Three electrons on a ring with two barriers

Three electrons (ħ = m = 1) move in the continuum on a ring of circumference 8, with −4 ≤ x ≤ 4, in the potential v(x) = 0.2χ[−2.25, −1.75] + 2χ[1.75, 2.25], where χ is 1 on its interval and 0 elsewhere. They have the softened Coulomb repulsion w(r) = 0.5/√(r² + 0.0625) along the chord r = (8/π)|sin(πΔx/8)|. E is the lowest doublet without flux. What does a flux Φ of half a quantum do?

Bounds, including those on w and one-electron levels, are rounded outwards (lower ones down, upper ones up). Gaps come from the printed numbers.

The lowest one-electron levels are:
Φ | orbital | free wavenumber | energy to first order in v | certified at least
0 | 1 | 0 | 0 + 0.138 | 0.072
0 | 2, 3 | ±(1/4)π | 0.308 + 0.137 ± 0.134 | 0.311, 0.523
0 | 4, 5 | ±(1/2)π | 1.234 + 0.137 ± 0.124 | 1.246, 1.493
½ | 1, 2 | ±(1/8)π | 0.077 + 0.137 ± 0.112 | 0.101, 0.217
½ | 3, 4 | ±(3/8)π | 0.694 + 0.138 ± 0.106 | 0.724, 0.917
Dropping w gives E ≥ 2 × 0.072 + 0.311 = 0.455, and w ≥ w(8/π) ≥ 0.195 for each of three pairs raises that to 1.040.

A preliminary trial state gives E ≤ 1.55. Bazley's inequality w ≥ P[P(w + c)⁻¹P]⁻¹P − c holds for any projection P and shift c > 0. If P keeps the orbital products with energy under the cutoff 1.55 + 3c, all others stay at or above 1.55, and a finite matrix gives the bound. Projected singly, the pairs in the orbitals (1,1,2), even or odd under exchange, would trade means for harmonic means:
pair | number | ⟨w⟩ | 1/⟨1/(w + 0.15)⟩ − 0.15
(1,1) even | 1 | 0.505 | 0.350
(1,2) odd | 1.5 | 0.474 − 0.232 ≈ 0.242 | 0.231
(1,2) even | 0.5 | 0.474 + 0.232 ≈ 0.706 | 0.498
First order is about 0.455 + 0.505 + 1.5 × 0.242 + 0.5 × 0.706 ≈ 1.676. The cutoff 2 keeps 17 doublets and gives 1.487. The best trial state's main configurations in the first eight orbitals have these uncertified weights.
orbitals | energy | in that matrix's lowest state | in the best trial state
(1,1,2) | 2 × 0.072 + 0.311 = 0.455 | 0.9376 | 0.8948
(2,3,3) | 0.311 + 2 × 0.523 = 1.357 | 0.0191 | 0.0345
(1,2,3) | 0.072 + 0.311 + 0.523 = 0.906 | 0.0258 | 0.0324
(1,3,4) | 0.072 + 0.523 + 1.246 = 1.841 | 0.0070 | 0.0124
(1,2,5) | 0.072 + 0.311 + 1.493 = 1.876 | 0.0063 | 0.0122
(1,1,4) | 2 × 0.072 + 1.246 = 1.390 | 0.0038 | 0.0056
(2,4,4) | 0.311 + 2 × 1.246 = 2.803 | left out | 0.0025
all others | – | 0.0004 | 0.0056

Rayleigh–Ritz gives upper bounds, and gaps are relative to w's effect, 1.09.
c | cutoff | states | lower | upper | gap | time
0.15 | 2 | 17 | 1.487 | 1.569 | 7.5% | 30 ms
0.7 | 3.65 | 51 | 1.522 | 1.554 | 2.9% | 40 ms
2 | 7.55 | 152 | 1.5391 | 1.5477 | 0.79% | 50 ms
5 | 16.55 | 524 | 1.5444 | 1.5460 | 0.15% | 0.18 s
10 | 31.55 | 1410 | 1.54537 | 1.54568 | 0.028% | 1.3 s
At the fixed cutoff 16.55, c = 0.25 gives 1.5392, c = 2.5 gives 1.5435, c = 5 gives 1.5444 and c = 5.5 gives only the omitted states' 16.55 − 3 × 5.5 = 0.05. Altogether 1.54537 ≤ E ≤ 1.54568.

The same method encloses the other states.
state | bound without w | main orbitals and weight | lower | upper | minus E
lowest quartet at Φ = 0 | 0.906 | (1,2,3), over 99% | 1.715547 | 1.715610 | [0.169867, 0.170240]
lowest doublet at Φ = ½ | 0.419 | (1,1,2), 89% | 1.50572 | 1.50602 | [−0.03996, −0.03935]
lowest quartet at Φ = ½ | 1.042 | (1,2,3), 99% | 1.848344 | 1.848387 | [0.302664, 0.303017]
The flux lowers the ground state by between 0.03935 and 0.03996. The ground state is a doublet at both fluxes.

Other repulsions give:
w | ground state at Φ = 0 | at Φ = ½ | shift
0.05/√(r² + 0.0625) | doublet [0.57721, 0.57730] | doublet [0.54075, 0.54084] | [−0.03655, −0.03637]
0.125/√(r² + 0.0625) | doublet [0.75235, 0.75266] | doublet [0.71605, 0.71636] | [−0.03661, −0.03599]
0.25/√(r² + 0.0625) | doublet [1.03056, 1.03132] | doublet [0.99385, 0.99453] | [−0.03747, −0.03603]
0.75/√(r² + 0.0625) | doublet [2.0161, 2.0179] | doublet [1.9728, 1.9745] | [−0.0451, −0.0416]